An off-centre donor in a parabolic well

The confinement has ω_z = 1. In effective atomic units and without spin, H = ½p² + ½(z − 0.5)² − 1/r. Enclose E, the second level with L_z = m = 0, in the 3D continuum.

Bounds, including intermediate ones, are rounded outwards (lower ones down, upper ones up). Gaps and percentages come from the printed numbers.

Expanded, H = H₀ − 1/r with H₀ = ½p² + ½z² − ½z + 0.125. Its spectrum in the sector starts at E₀ = 0.5·1 = 0.5.

Dropping the harmonic terms leaves the Coulomb level n = 2, so E ≥ −1/8. Giving 0.285p² to the attraction puts its level n = 2 at −0.125/0.57. Then H₀ − 0.285p² starts at 0.5·√0.43 ≥ 0.3278. Together, E ≥ 0.1085.

To prove E ≥ ε, show that H − ε has at most one negative eigenvalue. For a share t of the kinetic energy, write H − ε = [t(p² + λ²)/2 − 1/r] + W. The bracket is diagonal in the Sturmians, which are Coulomb functions with the common exponent λ and ⟨1/r⟩ = 1. Its entries are tλn − 1, with n = radial nodes + ℓ + 1, so only the first few are negative. If W ≥ 0, then W ≥ WP(PWP)⁻¹PW for any projector P (Aronszajn), and with P on a few Sturmians that leaves a finite matrix.

Now P takes all Sturmians with n ≤ N. The upper bound is Rayleigh–Ritz's in the same shells, with its own λ, and both are checked in interval arithmetic.
N | functions | λ | t | lower | upper | gap/binding | seconds, given λ
2 | 3 | 1.6 | 0.23 | 0.14 | 1.25 | 7.4 | 0.01
3 | 6 | 1.2 | 0.28 | 0.22 | 0.87 | 4.3 | 0.01
5 | 15 | 1.5 | 0.153 | 0.288 | 0.55 | 1.7 | 0.02
7 | 28 | 2 | 0.083 | 0.312 | 0.441 | 0.86 | 0.02
10 | 55 | 1.5 | 0.124 | 0.328 | 0.379 | 0.34 | 0.03
14 | 105 | 2.5 | 0.048 | 0.335 | 0.3576 | 0.15 | 0.03
20 | 210 | 2.5 | 0.045 | 0.3450 | 0.3509 | 0.039 | 0.09
28 | 406 | 3 | 0.0317 | 0.34892 | 0.34966 | 0.0049 | 0.5
36 | 666 | 3 | 0.0316 | 0.349477 | 0.349569 | 6.1e-4 | 2
The binding energy obeys 0.150431 ≤ E₀ − E ≤ 0.150523, and relative gaps use its lower end. The earlier lower bounds fall short of the best upper one by 315% (free atom) and 160% (shared kinetic energy). For a host like ZnSe (mass 0.16, permittivity 9) the energy unit is 53.8 meV, so this level lies about 8.09 meV below E₀.

Keeping only the lowest angular momenta, at N = 20 and the same λ, with t searched afresh:
max ℓ | its weight in ψ at N = 36 (uncertified) | lower | upper
0 | 0.3936 | −0.11 | 1.4
1 | 0.0138 | 0.06 | 1.00
2 | 0.2887 | 0.17 | 0.76
3 | 0.0333 | 0.22 | 0.63
4 | 0.1287 | 0.280 | 0.53

The best Ritz function's moments (uncertified) are ⟨1/r⟩ ≈ 0.283, ⟨x² + y²⟩ ≈ 29.6, ⟨z²⟩ ≈ 0.728 and ⟨z⟩ ≈ 0.483.

Other levels, bounded the same way:
sector | level | lower | upper | level − E ≥ | ≤
m = 1 | 1 | 0.31178 | 0.31187 | −0.03779 | −0.03760
m = 0 | 1 | −0.19065 | −0.19064 | −0.54022 | −0.54011

Varying a factor on the confining frequencies:
factor | E₀ | binding at least | at most
0.3 | 0.15 | 0.14388 | 0.14389
0.7 | 0.35 | 0.14853 | 0.14865
1 | 0.5 | 0.15043 | 0.15053
1.4 | 0.7 | 0.1513 | 0.1546